Quantum free energy of a crystal with the caesium chloride structure at T = 1/4

An infinite crystal has lattice vectors (2, 0, 0), (0, 2, 0) and (0, 0, 2), with A of mass 4 at (0, 0, 0) and B of mass 1 at (1, 1, 1). Each pair along a unit vector n has energy ½κ(n·(u − u′))² in its displacements, with κ = 4 at distance √3 and κ = 1 at distance 2. With ħ and Boltzmann's constant 1, bound W, the excess of the quantum over the classical free energy per mode.

Bounds are rounded outwards (lower ones down, upper ones up), and the gaps between them come from the printed numbers.

W is the mean of g = T ln(sinh y/y), y = 2√x, over the eigenvalues x = ω² of D, the matrix of force constants with each row divided by the mass of its site. As a sum of T ln(1 + x/ν²) over Matsubara frequencies ν, g(x) has derivatives of alternating sign. Since (a − b)² ≤ 2a² + 2b² for each spring, x is at most twice the highest ω² of one atom with the rest clamped, so x ≤ 76/3.

Site A has eight springs of 4 to mass 1 and six springs of 1 to mass 4, so its own block of D has eigenvalues 19/6, 19/6, 19/6 and it adds to tr D² 3×(19/6)² + 8×4 + 6×1/16 = 1499/24.
Site B has eight springs of 4 to mass 4 and six springs of 1 to mass 1, so its own block of D has eigenvalues 38/3, 38/3, 38/3 and it adds to tr D² 3×(38/3)² + 8×4 + 6×1 = 1558/3.

For k = 0, 1, …, the moments mₖ = ⟨xᵏ⟩ begin 1, 95/12, 13963/144, 1149655/864, 14487145/768, then about 271754. The means of (76/3 − x)xᵏ begin 209/12, 14917/144, 972721/864, then about 14845.6, 206121. These means, and the rules and series below, use the unrounded moments.

A Gauss, Radau or Lobatto rule replaces the spectrum by a few weighted nodes with the same moments up to order K, fixing none, one or both ends of x's range as nodes. The others are the roots of a polynomial that is orthogonal under the weight which vanishes at those ends. The rule integrates a Hermite interpolant of g, whose remainder has one sign, so rules with a node at 0 give lower bounds and the others upper bounds.
K = 1: Lobatto gives (11/16) g(0) + (5/16) g(76/3), so W ≥ 0.551.
   Gauss gives g(95/12), so W ≤ 0.802.
K = 2: Radau gives 0.3536 g(0) + 0.6464 g(12.25), so W ≥ 0.704.
   Radau gives 0.8984 g(5.948) + 0.1016 g(76/3) ≈ 0.5839 + 0.1794, so W ≤ 0.764.
K = 3: Lobatto gives 0.3113 g(0) + 0.65893 g(10.868) + 0.029815 g(76/3) ≈ 0 + 0.66126 + 0.05265, so W ≥ 0.713.
   Gauss, from the roots of 237024x² − 3891300x + 7823027, gives 0.5249 g(2.345) + 0.4751 g(14.07) ≈ 0.1638 + 0.5694, so W ≤ 0.734.
K = 4: Radau, from the roots of x² − 17.94653x + 51.73523, gives 0.1280 g(0) + 0.4274 g(3.608) + 0.444584 g(14.3384) ≈ 0 + 0.18919 + 0.53966, so W ≥ 0.7288.
   Radau, from the roots of x² − 15.99x + 30.45, gives 0.50986 g(2.210) + 0.48698 g(13.78) + 0.0031606 g(76/3) ≈ 0.1514 + 0.5754 + 0.0056, so W ≤ 0.7324.

Gaps are relative to the last row's midpoint, W ≈ 0.731, and some odd K are skipped.
K | W ≥ | W ≤ | gap/W
5 | 0.7300 | 0.7317 | 0.23%
6 | 0.73116 | 0.73154 | 0.052%
7 | 0.73119 | 0.73134 | 0.021%
8 | 0.731258 | 0.731317 | 0.0081%
10 | 0.7312928 | 0.7312994 | 0.00090%
12 | 0.7312945 | 0.7312960 | 0.00021%
These rules and 12 exact moments took 0.6 s. The Wigner–Kirkwood series begins 95/72 − 13963/6480 + 229931/30618 − 2897429/90720 ≈ −25.26, with growing terms. Over a range of T, K = 8 gives:
T | W ≥ | W ≤
1 | 0.302011 | 0.302012
1/2 | 0.507562 | 0.507563
1/4 | 0.731258 | 0.731317
1/8 | 0.92185 | 0.92253
1/16 | 1.0592 | 1.0612

The derivatives of √x alternate too, so the K = 12 rules put the zero-point energy per mode at 1.2846 ≤ ⟨ω⟩/2 ≤ 1.2859.